One electron on the bare nuclei of C₂H₆N₂O₂ (SMILES CNC[N+](=O)[O-])

The 12 nuclei of C₂H₆N₂O₂ are fixed by this idealized Z-matrix, in bohr and degrees:
C1
N2 C1 2.75
C3 N2 2.8 C1 110
N4 C3 2.9 N2 103 C1 −175
O5 N4 2.35 C3 117 N2 −115
O6 N4 2.35 C3 117 N2 70
H7 C1 2.05 N2 111 C3 −60
H8 C1 2.05 N2 112 C3 60
H9 C1 2.05 N2 110 C3 180
H10 N2 1.95 C1 110 H7 180
H11 C3 2.05 N2 113 C1 70
H12 C3 2.05 N2 114 C1 −60
One nonrelativistic electron in ℝ³ has H = −½Δ − Σ Zᵢ/rᵢ in atomic units. We enclose the deepest levels of this ion, C₂H₆N₂O₂⁴⁷⁺.

Bounds are rounded outwards (lower ones down, upper ones up). Percentages come from the printed numbers.

Near a nucleus Z, the other 11 attract by Φ + U₁ + U₂ + …, where the multipole Uₗ has the angular mean square (Mₗrˡ)²/(2l+1), so M₁ is the field. Its 1s level should be near e = −Z²/2 − Φ. Distances are shown rounded, but all sums use them unrounded.
N2: Φ = 6/2.75 + 6/2.8 + 7/4.46 + 8/6.15 + 8/5.39 + 1/3.98 + 1/3.999 + 1/3.95 + 1/1.95 + 1/4.07 + 1/4.09 ≈ 10.437, so e ≈ −34.937. The fields, 0.79 from C1, 0.77 from C3, 0.35 from N4, 0.28 from O6 and 7 more, combine to M₁ = 1.11; M₂ = 0.420 and M₃ = 0.211.
N4: Φ = 6/6.96 + 7/4.46 + 6/2.9 + 2×8/2.35 + 1/7.67 + 1/7.59 + 1/8.41 + 1/4.69 + 1/4.01 + 1/4.000 ≈ 12.402, so e ≈ −36.902. The fields, 1.4 from O5, 1.4 from O6, 0.71 from C3, 0.35 from N2 and 7 more, combine to M₁ = 0.202; M₂ = 0.839 and M₃ = 0.495.
O5: Φ = 6/8.58 + 7/6.15 + 6/4.49 + 7/2.35 + 8/4.18 + 1/8.86 + 1/9.46 + 1/10.0 + 1/6.72 + 1/4.57 + 1/5.80 ≈ 8.925, so e ≈ −40.925. The fields, 1.3 from N4, 0.46 from O6, 0.30 from C3, 0.19 from N2 and 7 more, combine to M₁ = 2.23; M₂ = 0.673 and M₃ = 0.244.
O6: Φ = 6/7.88 + 7/5.39 + 6/4.49 + 7/2.35 + 8/4.18 + 1/9.05 + 1/8.20 + 1/9.08 + 1/4.70 + 1/6.10 + 1/4.87 ≈ 9.214, so e ≈ −41.214. The fields, 1.3 from N4, 0.46 from O5, 0.30 from C3, 0.24 from N2 and 7 more, combine to M₁ = 2.21; M₂ = 0.651 and M₃ = 0.239.

Cutting space into disjoint balls and their exterior, with Neumann conditions, lowers every level. For a nucleus alone in a ball of radius d, the slopes of hydrogen's regular s and p solutions at Zd give floors, in units of Z²: O (d = 0.7) has its first two levels above −0.503×64 and −0.181×64; N (d = 0.8) has its first two levels above −0.503×49 and −0.181×49; C (d = 0.7) has no level under −0.522×36; H (d = 0.6) has no level under −2.557. In C3's ball the others attract by at most Σ Z/(distance − 0.7) ≈ 6/3.85 + 7/2.1 + 7/2.2 + 2×8/3.79 + 1/4.33 + 1/4.36 + 1/5.64 + 1/3.20 + 2×1/1.35, which rounds up to 14.8. The exterior's potential is harmonic, so it is lowest on some ball's surface. For each ball, here are that attraction, the floors under its first two levels, and the floor under the potential on its surface.
ball | others | first | second | surface
C1 | 11.3 | −30.1 | – | −19.9
N2 | 13.7 | −38.4 | −22.6 | −22.5
C3 | 14.8 | −33.6 | – | −23.4
N4 | 17.4 | −42.1 | −26.3 | −26.2
O5 | 11.2 | −43.4 | −22.8 | −22.7
O6 | 11.5 | −43.7 | −23.1 | −23.0
H10 (the worst H) | 15.0 | −17.6 | – | −16.7
So at most 4 levels lie under ρ = −33.6, set by C3's first level, and the ground energy is at least −43.7, against −1152 for the united atom. The balls tried give no ρ a full hartree above the 1s levels of C, so those aren't enclosed.

With that count, Temple's lower bound lies about σ²/(−33.6 − e) under the energy of a trial function with variance σ². A plain 1s has σ² ≈ M₁²/Z² + 9M₂²/2Z⁴ + 45M₃²/Z⁶. The factor 1 + Σ Uₗ(1/(lZ²) + r/((l+1)Z)), over l ≤ L, cancels those multipoles and gains about 9M₁²/4Z⁴ + 15M₂²/2Z⁶ + 525M₃²/8Z⁸.
N2: σ² ≈ 1.11²/49 + 0.420²/534 + 0.211²/2614 ≈ 0.025, and with every remainder bounded it is at most 0.026, costing 0.026/1.34 = 0.019. Polarizing gains 0.0012 + 1.1×10⁻⁵ + 5.1×10⁻⁷, and leaves σ² ≤ 0.00038, 3.4×10⁻⁵, 1.3×10⁻⁵ for L = 1, 2, 3.
N4: σ² ≈ 0.202²/49 + 0.839²/534 + 0.495²/2614 ≈ 0.0022, and with every remainder bounded it is at most 0.0023, costing 0.0023/3.30 = 0.00070. Polarizing gains 3.8×10⁻⁵ + 4.5×10⁻⁵ + 2.8×10⁻⁶, and leaves σ² ≤ 0.0015, 0.00011, 5.6×10⁻⁶ for L = 1, 2, 3.
O5: σ² ≈ 2.23²/64 + 0.673²/910 + 0.244²/5825 ≈ 0.078, and with every remainder bounded it is at most 0.079, costing 0.079/7.33 = 0.011. Polarizing gains 0.0027 + 1.3×10⁻⁵ + 2.3×10⁻⁷, and leaves σ² ≤ 0.00079, 7.7×10⁻⁵, 6.1×10⁻⁵ for L = 1, 2, 3.
O6: σ² ≈ 2.21²/64 + 0.651²/910 + 0.239²/5825 ≈ 0.077, and with every remainder bounded it is at most 0.078, costing 0.078/7.61 = 0.010. Polarizing gains 0.0027 + 1.2×10⁻⁵ + 2.2×10⁻⁷, and leaves σ² ≤ 0.00074, 7.4×10⁻⁵, 5.9×10⁻⁵ for L = 1, 2, 3.

Lehmann's method treats the 4 functions together: if (H−λ)(H−ρ) is negative on the span of m of them, m levels lie between λ and ρ. Terms between sites are bounded by Cauchy–Schwarz. This and Ritz's upper bounds take 0.6 s of interval arithmetic. The table has each level's enclosure without polarization, its widths before rounding as L grows, and the best enclosure.
level | near | L=0 | widths at L=1, 2, 3 | best | width/Φ
1 | O6 | [−41.224, −41.213] | 0.0001, 9×10⁻⁶, 7×10⁻⁶ | [−41.216326, −41.216318] | 9×10⁻⁵%
2 | O5 | [−40.936, −40.924] | 0.0001, 9×10⁻⁶, 7×10⁻⁶ | [−40.927656, −40.927648] | 9×10⁻⁵%
3 | N4 | [−36.90232, −36.90162] | 0.0004, 3×10⁻⁵, 2×10⁻⁶ | [−36.901710, −36.901707] | 2×10⁻⁵%
4 | N2 | [−34.957, −34.937] | 0.0003, 2×10⁻⁵, 9×10⁻⁶ | [−34.938668, −34.938658] | 0.0001%

The O levels spread over at least 0.288, from O6 up to O5. The N levels spread over at least 1.96, from N4 up to N2. To more digits O5's e is in [−40.9248899, −40.9248898], so level 2 lies between 0.00275 and 0.00277 below it. The balls' −43.7 was 6.0% too low.